A sum of squares for a multi-spin Ising model in a transverse field on two tetrahedra that share an edge

Each site has a spin ½ with Pauli matrices X, Y, Z, and a string is a product of these. Enclose the lowest eigenvalue E₀ of
  (a) H = −2Z₁Z₂Z₃ − 2Z₁Z₂Z₄ − 2Z₁Z₃Z₄ − 2Z₂Z₃Z₄ − 2Z₃Z₄Z₅ − 2Z₃Z₄Z₆ − 2Z₃Z₅Z₆ − 2Z₄Z₅Z₆ − X₁ − X₂ − 3X₃ − 3X₄ − X₅ − X₆
  (b) H = −4Z₁Z₂Z₃ − 4Z₁Z₂Z₄ − Z₁Z₃Z₄ − Z₂Z₃Z₄ − Z₃Z₄Z₅ − Z₃Z₄Z₆ − 4Z₃Z₅Z₆ − 4Z₄Z₅Z₆ − 2X₁ − 2X₂ − 5X₃ − 5X₄ − 2X₅ − 2X₆

Bounds are rounded outwards (lower ones down, upper ones up). Unless stated otherwise, percentages come from the rounded numbers as printed.

(a) Giving each term its own lowest eigenvalue, E₀ ≥ −26. The aim is to write the energy as a constant plus squares A†A, whose means cannot be negative. H is unchanged by the site permutations (1 5 2 6), (1 2) and (3 4). Average the ground state over the group that these generate, and write ≃ between operators that then have equal means. Then H ≃ −8Z₁Z₂Z₃ − 8Z₁Z₃Z₄ − 4X₁ − 6X₃. In A†A, two strings with real coefficients leave a cross term only if they commute, and a relative factor i reverses that. Take
  A₁ = X₄ − 2X₅ − iY₅ + iZ₃Y₄Z₅ − iZ₃Z₄Y₅
    A₁†A₁ = 8 − 6X₄X₅ − 6Z₃Z₄Z₅ − 6Z₃Y₄Y₅ − 4Z₅ + 2Z₃Z₄ ≃ 8 − 6X₁X₃ − 6Z₁Z₃Z₄ − 6Y₁Y₃Z₄ − 4Z₁ + 2Z₃Z₄
  A₂ = 9 − 4Z₁Z₂Z₄ − 3Z₁Z₃Z₄ − 2X₁ − 3X₄ + iY₆ − 2iZ₃Z₄Y₆ + iZ₃Z₅Y₆ − Z₁Z₄
    A₂†A₂ = 126 − 72Z₁Z₂Z₄ − 54Z₁Z₃Z₄ − 36X₁ − 54X₄ − 18Z₁Z₄ + 24Z₂Z₃ + 8Z₂ + 6Z₃ + 12X₁X₄ + 12Z₃Y₄Y₆ − 4Z₃Z₄ + 2Z₃Z₅ − 4Z₄Z₅ ≃ 126 − 72Z₁Z₂Z₃ − 54Z₁Z₃Z₄ − 36X₁ − 54X₃ + 4Z₁Z₃ + 8Z₁ + 6Z₃ + 12X₁X₃ + 12Y₁Y₃Z₄ − 4Z₃Z₄
Let W = 2A₁†A₁ + A₂†A₂, and compare it with the energy term by term:
operator | coefficient in W | in 9H
Z₁Z₂Z₃ | −72 | −72
Z₁Z₃Z₄ | 2·(−6) − 54 = −66 | −72
X₁ | −36 | −36
X₃ | −54 | −54
X₁X₃ | 2·(−6) + 12 = 0 | 0
Y₁Y₃Z₄ | 2·(−6) + 12 = 0 | 0
Z₁ | 2·(−4) + 8 = 0 | 0
Z₃Z₄ | 2·2 − 4 = 0 | 0
Z₁Z₃ | 4 | 0
Z₃ | 6 | 0
1 | 2·8 + 126 = 142 | 0
So 9H ≃ W − 142 − 6Z₁Z₃Z₄ − 4Z₁Z₃ − 6Z₃. As ⟨W⟩ ≥ 0 and no string's mean exceeds 1 in size, E₀ ≥ (−142 − 6 − 4 − 6)/9 = −158/9 ≥ −17.5556.

For an upper bound, take these blocks side by side (unnormalized, with Z = 1 on ↑):
  |↑⟩ on site 1, with ⟨X₁⟩ = 0, ⟨Z₁⟩ = 1
  7|↑↑↑⟩ + |↑↑↓⟩ + |↑↓↑⟩ + |↓↑↑⟩ on sites 2, 3 and 4, with ⟨X₂⟩ = ⟨X₃⟩ = ⟨X₄⟩ = 7/26, ⟨Z₃⟩ = ⟨Z₄⟩ = 25/26, ⟨Z₂Z₃⟩ = ⟨Z₂Z₄⟩ = ⟨Z₃Z₄⟩ = 12/13, ⟨Z₂Z₃Z₄⟩ = 23/26
  7|↑↑⟩ + |↑↓⟩ + |↓↑⟩ on sites 5 and 6, with ⟨X₅⟩ = ⟨X₆⟩ = 14/51, ⟨Z₅⟩ = ⟨Z₆⟩ = 49/51, ⟨Z₅Z₆⟩ = 47/51
A term's mean is the product of its parts' means in the blocks. This gives ⟨H⟩ = −2·(12/13) − 2·(12/13) − 2·(12/13) − 2·(23/26) − 2·(12/13)·(49/51) − 2·(12/13)·(49/51) − 2·(25/26)·(47/51) − 2·(25/26)·(47/51) − 7/26 − 3·(7/26) − 3·(7/26) − 14/51 − 14/51 = −101/6 ≤ −16.8333.

Hence −17.5556 ≤ E₀ ≤ −16.8333, a gap of 4.3% of the trial energy's depth below the spectrum's mean (at 0). Numerically (uncertified) E₀ ≈ −17.1295, so the lower bound has 59% of the slack. Of the unrounded lower bound's slack in the ground state, in shares rounded to add up, the squares in turn hold 6%, 68%, and the leftover terms 26%.

(b) Term by term, E₀ ≥ −38. Average as before. Then H ≃ −16Z₁Z₂Z₃ − 4Z₁Z₃Z₄ − 8X₁ − 10X₃. Take
  A₁ = 12 − 2Z₃Z₄Z₅ − 6Z₄Z₅Z₆ − 5X₄ − 4X₅ − 2iZ₁Y₂Z₄ − Z₄Z₅
    A₁†A₁ = 230 − 48Z₃Z₄Z₅ − 144Z₄Z₅Z₆ − 120X₄ − 96X₅ − 24Z₄Z₅ + 24Z₃Z₆ + 4Z₃ + 12Z₆ + 40X₄X₅ + 20Z₁Y₂Y₄ ≃ 230 − 48Z₁Z₃Z₄ − 144Z₁Z₂Z₃ − 120X₃ − 96X₁ + 4Z₃ + 12Z₁ + 40X₁X₃ + 20Y₁Z₂Y₃
  A₂ = 5X₂ − 4X₃ + iY₂ − 2iZ₁Z₂Y₃ + 3iZ₁Y₂Z₄
    A₂†A₂ = 55 − 40X₂X₃ − 10Z₂ − 20Z₁Y₂Y₃ − 30Z₁Z₂Z₄ − 16Z₁Z₂Z₃ + 6Z₁Z₄ ≃ 55 − 40X₁X₃ − 10Z₁ − 20Y₁Z₂Y₃ − 46Z₁Z₂Z₃ + 6Z₁Z₃
Let W = A₁†A₁ + A₂†A₂:
operator | in W | in 12H
Z₁Z₂Z₃ | −144 − 46 = −190 | −192
Z₁Z₃Z₄ | −48 | −48
X₁ | −96 | −96
X₃ | −120 | −120
Z₃ | 4 | 0
Z₁ | 12 − 10 = 2 | 0
X₁X₃ | 40 − 40 = 0 | 0
Y₁Z₂Y₃ | 20 − 20 = 0 | 0
Z₁Z₃ | 6 | 0
1 | 230 + 55 = 285 | 0
So 12H ≃ W − 285 − 2Z₁Z₂Z₃ − 4Z₃ − 2Z₁ − 6Z₁Z₃. Thus E₀ ≥ (−285 − 2 − 4 − 2 − 6)/12 = −299/12 ≥ −24.9167.

For an upper bound, take these blocks side by side:
  7|↑↑⟩ + |↑↓⟩ + |↓↑⟩ + |↓↓⟩ on sites 1 and 2, with ⟨X₁⟩ = ⟨X₂⟩ = 4/13, ⟨Z₁⟩ = ⟨Z₂⟩ = ⟨Z₁Z₂⟩ = 12/13
  5|↑↑⟩ + |↑↓⟩ + |↓↑⟩ on sites 3 and 4, with ⟨X₃⟩ = ⟨X₄⟩ = 10/27, ⟨Z₃⟩ = ⟨Z₄⟩ = 25/27, ⟨Z₃Z₄⟩ = 23/27
  7|↑↑⟩ + |↑↓⟩ + |↓↑⟩ + |↓↓⟩ on sites 5 and 6, with ⟨X₅⟩ = ⟨X₆⟩ = 4/13, ⟨Z₅⟩ = ⟨Z₆⟩ = ⟨Z₅Z₆⟩ = 12/13
This gives ⟨H⟩ = −4·(12/13)·(25/27) − 4·(12/13)·(25/27) − (12/13)·(23/27) − (12/13)·(23/27) − (23/27)·(12/13) − (23/27)·(12/13) − 4·(25/27)·(12/13) − 4·(25/27)·(12/13) − 2·(4/13) − 2·(4/13) − 5·(10/27) − 5·(10/27) − 2·(4/13) − 2·(4/13) = −8068/351 ≤ −22.9857.

Hence −24.9167 ≤ E₀ ≤ −22.9857, a gap of 8.4% of the trial energy's depth below the spectrum's mean (at 0). Numerically E₀ ≈ −23.4079, so the lower bound has 78% of the slack. The squares hold 50%, 29%, and the leftover terms 21%.